Chiral Rabi model with a Kerr term: fourth level of a sector

A doublet (σz = ±1, σ₊ = σ₋† = |↑⟩⟨↓|) couples to untruncated oscillators a and b. In units of a's quantum,
H = a†a + b†b + 0.1σz + 0.25a†²a² + 0.4(aσ₊ + a†σ₋) + 0.4(b†σ₊ + bσ₋).
Enclose the fourth-lowest eigenvalue E among the states that H connects to |0,1,↓⟩ (no quanta in a, one in b).

Bounds are rounded outwards (lower ones down, upper ones up). Gaps and percentage errors come from the printed numbers.

aσ₊ annihilates |0,1,↓⟩, and b†σ₊ and a†σ₋ alternately generate |0,1,↓⟩, |0,2,↑⟩, |1,2,↓⟩, |1,3,↑⟩, |2,3,↓⟩, …. In this chain d(n) = ⟨n|H|n⟩ and β(n) = ⟨n−1|H|n⟩², counting sites from 0.
|j,j+1,↓⟩: d(2j) = j + (j+1) − 0.1 + 0.25j(j−1) = 0.25j² + 1.75j + 0.9, β(2j) = 0.16j.
|j,j+2,↑⟩: d(2j+1) = j + (j+2) + 0.1 + 0.25j(j−1) = 0.25j² + 1.75j + 2.1, β(2j+1) = 0.16(j+2).
Thus d = 0.9, 2.1, 2.9, 4.1, 5.4, 6.6, 8.4, 9.6, … and β = 0, 0.32, 0.16, 0.48, 0.32, 0.64, 0.48, 0.8, ….

For any weight q > 0, a link can lower the energy by at most qψ(n)² + (β/q)ψ(n−1)², by a completed square. So H ≥ diag R, with R(n) = d(n) − q(n) − β(n+1)/q(n+1) and q(0) = 0. For the tail, q(2j) = 0.4j and q(2j+1) = 0.4(j+2) give
R(2j) = 0.25j² + 1.75j + 0.9 − 0.4j − 0.4 = 0.25j² + 1.35j + 0.5,
R(2j+1) = 0.25j² + 1.75j + 2.1 − 0.4(j+2) − 0.4 = 0.25j² + 1.35j + 0.9.
Beyond site 6, R(n) ≥ R(7) = 7.2 ≥ x = 4.168, so there the pivots of H − x, eliminated inwards by p(n) = d(n) − x − β(n+1)/p(n+1), are at least q(n). From q(7) = 2, rounding down:
p(6): 4.232 − 0.8/2 → 3.832
p(5): 2.432 − 0.48/3.832 → 2.306
p(4): 1.232 − 0.64/2.306 → 0.954
p(3): −0.068 − 0.32/0.954 → −0.404
p(2): −1.268 + 0.48/0.404 → −0.08
p(1): −2.068 + 0.16/0.08 → −0.068
p(0): −3.268 + 0.32/0.068 → 1.437
With three negative pivots, Sylvester's law of inertia allows at most three levels below x, so E ≥ 4.168.

Cutting the chain after site 6 can only raise each level (Ritz). At x = 4.17, rounding up:
p(6): 4.23 → 4.23
p(5): 2.43 − 0.48/4.23 → 2.317
p(4): 1.23 − 0.64/2.317 → 0.954
p(3): −0.07 − 0.32/0.954 → −0.405
p(2): −1.27 + 0.48/0.405 → −0.084
p(1): −2.07 + 0.16/0.084 → −0.165
p(0): −3.27 + 0.32/0.165 → −1.33
Four are negative, so E < 4.17.

Likewise, with more digits and enough sites to converge, for levels 1 to 5:
level | uncoupled | lower | upper
1 | 0.9 | 0.6645 | 0.6646
2 | 2.1 | 2.0858 | 2.0859
3 | 2.9 | 2.7950 | 2.7951
4 | 4.1 | 4.1688 | 4.1689
5 | 5.4 | 5.2240 | 5.2241
Levels 2 and 3 stay at least 0.709 apart.

Levels 3 to 5 have the mean spacing D ≈ 1.21. Each row is a separate certificate, whose pivots keep more digits than the worked ones.
last site kept | lower (pivots) | upper (chain cut there) | gap/D | time
3 | 4.12 | 4.43 | 0.26 | 4 ms
4 | 4.141 | 4.218 | 0.064 | 5 ms
5 | 4.161 | 4.172 | 0.0091 | 4 ms
6 | 4.16869 | 4.16899 | 2.5e-4 | 4 ms
7 | 4.1688747 | 4.1688829 | 6.8e-6 | 4 ms
8 | 4.168881224 | 4.168881313 | 7.4e-8 | 4 ms

The uncertified eigenvector's largest weights are 57% on |1,3,↑⟩, 20% on |2,3,↓⟩ and 19% on |1,2,↓⟩, with ⟨a†a⟩ ≈ 1.22, ⟨b†b⟩ ≈ 2.82 and ⟨σz⟩ ≈ 0.207. Second-order perturbation theory about site 3 gives 4.1 + 0.48/1.2 − 0.32/1.3 ≈ 4.254, which is too high by 7.0% of D.